Random isotopes in a harmonic chain with third neighbours: the zero-point energy

Atoms of mass 1 on the infinite chain with third neighbours (short bonds join i to i + 1, and long bonds i to i + 3) have one displacement x each. A site has 2 short bonds and 2 long bonds. A bond costs ½K(x_i − x_j)², with K = 4 (short) and 1 (long). Independently, with probability 1/3, each atom has its mass multiplied by 1/4.
Bound the quantum ground-state energy per atom, e, with ħ = 1.

Bounds and ranges, including those in percent, are rounded outwards (lower ends down, upper ends up). Gaps and other percentages come from the printed bounds.

Let ξ = 1 or 4 be the factor on an atom's inverse mass, so that ξ_k = ⟨ξᵏ⟩ = 2, 6, 22, 86, 342. With D the force-constant matrix in mass-weighted coordinates, e = ½ tr √D per atom. This is 1.4763 to 1.4764 if every ξ = 1, and 2.9526 to 2.9528 if every ξ = 4. It is jointly concave in the ξ's and, as a trace norm, jointly convex in their square roots. By Jensen's inequality, the uniform crystal with ξ = 2 gives e ≤ 2.088, and that with ξ = 16/9 = ⟨√ξ⟩² gives e ≥ 1.968. The latter is also the energy of two pure domains, up to rounding.

At most μ₀ = 1 mode per atom can have ω > 0. The moments μ_k = tr Dᵏ per atom are sums over closed walks on the atoms. Staying has the weight 10/m, and stepping along a bond −K/m. Using one atom j times brings a factor ξ_j:
μ₁ = 10ξ₁ = 20
μ₂ = 100ξ₂ + 34ξ₁² = 736
μ₃ = 1000ξ₃ + 1020ξ₁ξ₂ = 34240
μ₄ = 10000ξ₄ + 13600ξ₁ξ₃ + 7314ξ₂² + 1284ξ₁²ξ₂ + 640ξ₁⁴ = 1762760
μ₅ = 100000ξ₅ + 170000ξ₁ξ₄ + 195700ξ₂ξ₃ + 32100ξ₁²ξ₃ + 32100ξ₁ξ₂² + 32000ξ₁³ξ₂ = 95944400

Now 2e sums ω over the modes, and μ_k sums ω²ᵏ. By Hölder's inequality, e ≤ ½√(μ₀μ₁) ≤ 2.2361 and e ≥ ½√(μ₁³/μ₂) ≥ 1.6484. Polynomials that are nonnegative for ω ≥ 0 and have no odd power beyond ω, summed over the modes, do better:
(ω − 3)²(ω − 7)²(ω² + 20ω + 121) = ω⁶ − 137ω⁴ + 9223ω² − 42000ω + 53361 ≥ 0, so 84000e ≤ 53361μ₀ + 9223μ₁ − 137μ₂ + μ₃, or e ≤ 2.0385.
ω(ω − 4)²(ω − 7)²(149ω³ + 3278ω² + 25589ω + 74536) = 149ω⁸ − 20154ω⁶ + 987029ω⁴ − 25852400ω² + 58436224ω ≥ 0, so 116872448e ≥ 25852400μ₁ − 987029μ₂ + 20154μ₃ − 149μ₄, or e ≥ 1.8654.

Such polynomials with n double roots need the moments up to μ_2n, and the best roots are Gauss nodes. The moments are exact, from an expansion in the fluctuations of ξ with the listed number of terms.
n | μ_2n/μ_(2n−1) | terms | e ≥ | e ≤ | gap/upper bound | seconds from n − 1 to n
2 | 51.5 | 216 | 1.8744 | 2.0384 | 8.0% | 0.002
3 | 56.6 | 1076 | 1.9323 | 2.0112 | 3.9% | 0.003
4 | 59.8 | 4762 | 1.9487 | 1.9962 | 2.4% | 0.009
5 | 62.0 | 19134 | 1.9582 | 1.9901 | 1.6% | 0.02
6 | 63.7 | 74554 | 1.9642 | 1.9864 | 1.1% | 0.1
8 | 66.0 | 1016972 | 1.9700 | 1.9829 | 0.65% | 2
9 | 66.8 | 3641112 | 1.9716 | 1.9821 | 0.53% | 13
In all, 1.9716 ≤ e ≤ 1.9821.

The random mixture lies 0.1% to 0.7% above two pure domains, so zero-point motion strictly favours demixing. At other probabilities, with n = 8 or the domains for the lower bound:
probability | μ₁ | μ₂ | e ≥ | e ≤ | excess over domains
0.1 | 13 | 307.46 | 1.6239 (domains) | 1.6322 | at most 0.51%
0.25 | 17.5 | 579.125 | 1.8453 | 1.8583 | at most 0.71%
0.5 | 25 | 1062.5 | 2.2179 | 2.2305 | 0.1% to 0.8%
0.75 | 32.5 | 1584.125 | 2.5857 | 2.5968 | 0.07% to 0.52%
0.9 | 37 | 1915.46 | 2.8049 (domains) | 2.8132 | at most 0.30%